Sums of squares for the gap of a 6-state chain with a matrix-product ground state

On an infinite chain with the states |0⟩, |1⟩, |2⟩, |3⟩, |4⟩, |5⟩, Ω has amplitudes ⋯A(s₁)A(s₂)⋯, where
A(0) = [[0,0,0], [1,0,0], [0,−1,0]]
A(1) = [[0,0,0], [0,0,0], [1,0,0]]
A(2) = [[1,0,0], [0,−1,0], [0,0,1]]
A(3) = [[0,0,1], [0,0,0], [0,0,0]]
A(4) = [[1,0,0], [0,1,0], [0,0,1]]
A(5) = [[0,1,0], [0,0,1], [0,0,0]]
In H = Σhᵢ, each h projects 2 adjacent sites on the kernel of their density matrix in Ω. Bound the bulk gap Δ.

All bounds are rounded outwards (lower ones down, upper ones up). The percentage width comes from the printed bounds, as does the percentage after “at least”, which is rounded down.

The entries of A(s₁)A(s₂) give the 2-site states that occur in Ω:
(1,1): |22⟩ + |24⟩ + |31⟩ + |42⟩ + |44⟩ + |50⟩
(1,2): |25⟩ − |30⟩ + |45⟩ − |52⟩ + |54⟩
(1,3): |23⟩ + |32⟩ + |34⟩ + |43⟩ + |55⟩
(2,1): |02⟩ + |04⟩ − |20⟩ + |40⟩ + |51⟩
(2,2): |05⟩ + |22⟩ − |24⟩ − |42⟩ + |44⟩ − |50⟩
(2,3): |03⟩ − |25⟩ + |45⟩ + |52⟩ + |54⟩
(3,1): −|00⟩ + |12⟩ + |14⟩ + |21⟩ + |41⟩
(3,2): |02⟩ − |04⟩ + |15⟩ − |20⟩ − |40⟩
(3,3): −|05⟩ + |13⟩ + |22⟩ + |24⟩ + |42⟩ + |44⟩
They span 9 of 36 dimensions. Products of length 2 span all 3×3 matrices and 3 sites have exactly 9 zero-energy states. So on any longer stretch those differ only by their end indices, and Ω is the infinite chain's only one. The range of h, split into the parts P that it does not mix, is the orthogonal complement, spanned by these orthogonal vectors (squared norms in brackets):
P₁: φ₁ = |01⟩ (1); φ₂ = |10⟩ (1); φ₃ = |11⟩ (1); φ₄ = |33⟩ (1); φ₅ = |35⟩ (1); φ₆ = |53⟩ (1)
P₂: φ₇ = |00⟩ + |12⟩ (2); φ₈ = |14⟩ − |21⟩ (2); φ₉ = |00⟩ − |12⟩ + |14⟩ + |21⟩ (4); φ₁₀ = |00⟩ − |12⟩ − |14⟩ − |21⟩ + 4|41⟩ (20)
P₃: φ₁₁ = |02⟩ + |20⟩ (2); φ₁₂ = |04⟩ − |40⟩ (2); φ₁₃ = |02⟩ − 2|15⟩ − |20⟩ − 2|51⟩ (10); φ₁₄ = |04⟩ + 2|15⟩ + |40⟩ − 2|51⟩ (10)
P₄: φ₁₅ = |25⟩ + |52⟩ (2); φ₁₆ = |45⟩ − |54⟩ (2); φ₁₇ = 2|03⟩ + |25⟩ + 2|30⟩ − |52⟩ (10); φ₁₈ = 2|03⟩ − 2|30⟩ − |45⟩ − |54⟩ (10)
P₅: φ₁₉ = |22⟩ − |44⟩ (2); φ₂₀ = |24⟩ − |42⟩ (2); φ₂₁ = |05⟩ + |13⟩ − |31⟩ + |50⟩ (4); φ₂₂ = |05⟩ − |13⟩ + |24⟩ − |31⟩ + |42⟩ − |50⟩ (6); φ₂₃ = 5|05⟩ + 7|13⟩ − 3|22⟩ + 2|24⟩ + 7|31⟩ + 2|42⟩ − 3|44⟩ − 5|50⟩ (174)
P₆: φ₂₄ = |23⟩ − |32⟩ (2); φ₂₅ = |34⟩ − |43⟩ (2); φ₂₆ = |23⟩ + |32⟩ − |34⟩ − |43⟩ (4); φ₂₇ = |23⟩ + |32⟩ + |34⟩ + |43⟩ − 4|55⟩ (20)

The transfer map E(X) = ΣA(s)XA(s)ᵀ is [[2,1,1], [1,2,1], [1,1,2]] on X₁₁,X₂₂,X₃₃, [[0,1], [−1,0]] on X₁₂,X₂₃ (likewise transposed) and 2 on X₁₃ (likewise transposed). From (x − 1)²(x − 2)²(x − 4)(x² + 1)² = 0 its top eigenvalue is λ = 4, with left eigenvector L = diag(1, 1, 1) and right R = diag(1, 1, 1). The next in modulus is 2, so the correlation length is 1.44.

Upper bound. Superpose, with phases zˣ = e^(ikx), the states in which site x has B in place of A, where B(0) = e₁₂, B(1) = −e₁₁, B(2) = −e₁₃, B(3) = 0, B(4) = −e₁₃, B(5) = 0 in matrix units eᵢⱼ. A term of H feels only the copies with B under it, and each φ with N ≠ 0 contributes:
φ | N = ⟨φ|BA + zAB⟩ | tr(N†LNR)/‖φ‖²
φ₁ | −ze₂₁ | 1
φ₂ | ze₃₂ | 1
φ₃ | −ze₃₁ | 1
φ₇ | ze₂₂ − ze₃₃ | 1
φ₈ | ze₁₁ − ze₃₃ | 1
φ₉ | −ze₁₁ + ze₂₂ | 1/2
φ₁₀ | −3ze₁₁ + ze₂₂ + 2ze₃₃ | 7/10
φ₁₁ | ze₁₂ − ze₂₃ | 1
φ₁₂ | −ze₁₂ − ze₂₃ | 1
φ₁₃ | −ze₁₂ − ze₂₃ | 1/5
φ₁₄ | ze₁₂ − ze₂₃ | 1/5
φ₂₂ | −2ze₁₃ | 2/3
φ₂₃ | 2ze₁₃ | 2/87
The sum 1347/145, over λ²tr(LR) = 48, is the energy per site: 449/2320 at k = 0. Copies 0,1,2,3 sites apart overlap by 1/3, 1/6, 1/12, 1/24, and the Fourier sum of all overlaps is the squared norm per site, 1. So Δ ≤ 0.194. The single mode Σₓe^(ikx)(Oₓ − ⟨O⟩)Ω with O = |2⟩⟨1| and k = 0 gives 199/290. Optimizing B on 1, 2 sites (45, 270 parameters, 0.2 s) gives Δ ≤ 0.194, 0.190 at k = 0.

Lower bounds. Let εₘ be the least nonzero level of m consecutive terms with open ends. Terms more than 1 apart commute, so their products are ≥ 0, and ‖h‖ ≤ 1. Squaring the block and adding its translates, as Knabe did, then gives Δ ≥ (mεₘ − 1)/(m − 1). Gosset and Mozgunov's weights j(m + 1 − j) on the terms give (25/18)(ε₃ − 3/10) at m = 3. More flexibly, a semidefinite program makes Σᵢⱼhᵢhⱼ/(m − |i − j|) − γΣhᵢ/m + Y⊗1 − 1⊗Y ≥ 0 on the block, where Y acts on the excited states of m − 1 terms, within each class of strings that they connect. Over all translates Y cancels and only distant products are missing, so H² ≥ γH and Δ ≥ γ.
m | largest matrix | εₘ ≥ | Knabe | Gosset–Mozgunov | unknowns in Y | γ | seconds
2 | 38 | 0.4208 | none | none | 61 | 0.0227 | 0.1
3 | 196 | 0.3688 | 0.0532 | 0.0955 | 2678 | 0.179 | 9

What mattered at m = 2. Each version of that inequality is limited by a worst block state (uncertified), whose products at distance 0, 1, … add up to about the best γ, in units of its energy.
version | % of its energy in the leading parts of h | products by distance | γ
Y = 0 | P₅: 72, P₂: 10, P₆: 10, P₃: 4, the rest: 4 | 1.000, −1.158 | none
full | P₁: 27.1, P₅: 23.0, P₂: 15.5, P₆: 15.5, the rest: 18.9 | 1.0000, −0.9772 | 0.0227
The best trial state puts 32, 17, 13, 13, 8, 17% of its energy in P₁, P₂, P₃, P₄, P₅, P₆ (averaged over 2 degenerate ones).

So 0.179 ≤ Δ ≤ 0.190, a width of 5.8% of the upper bound. The level ε₃ exceeds Δ by at least 94%. A ring of 5 sites has gap 0.189 (uncertified).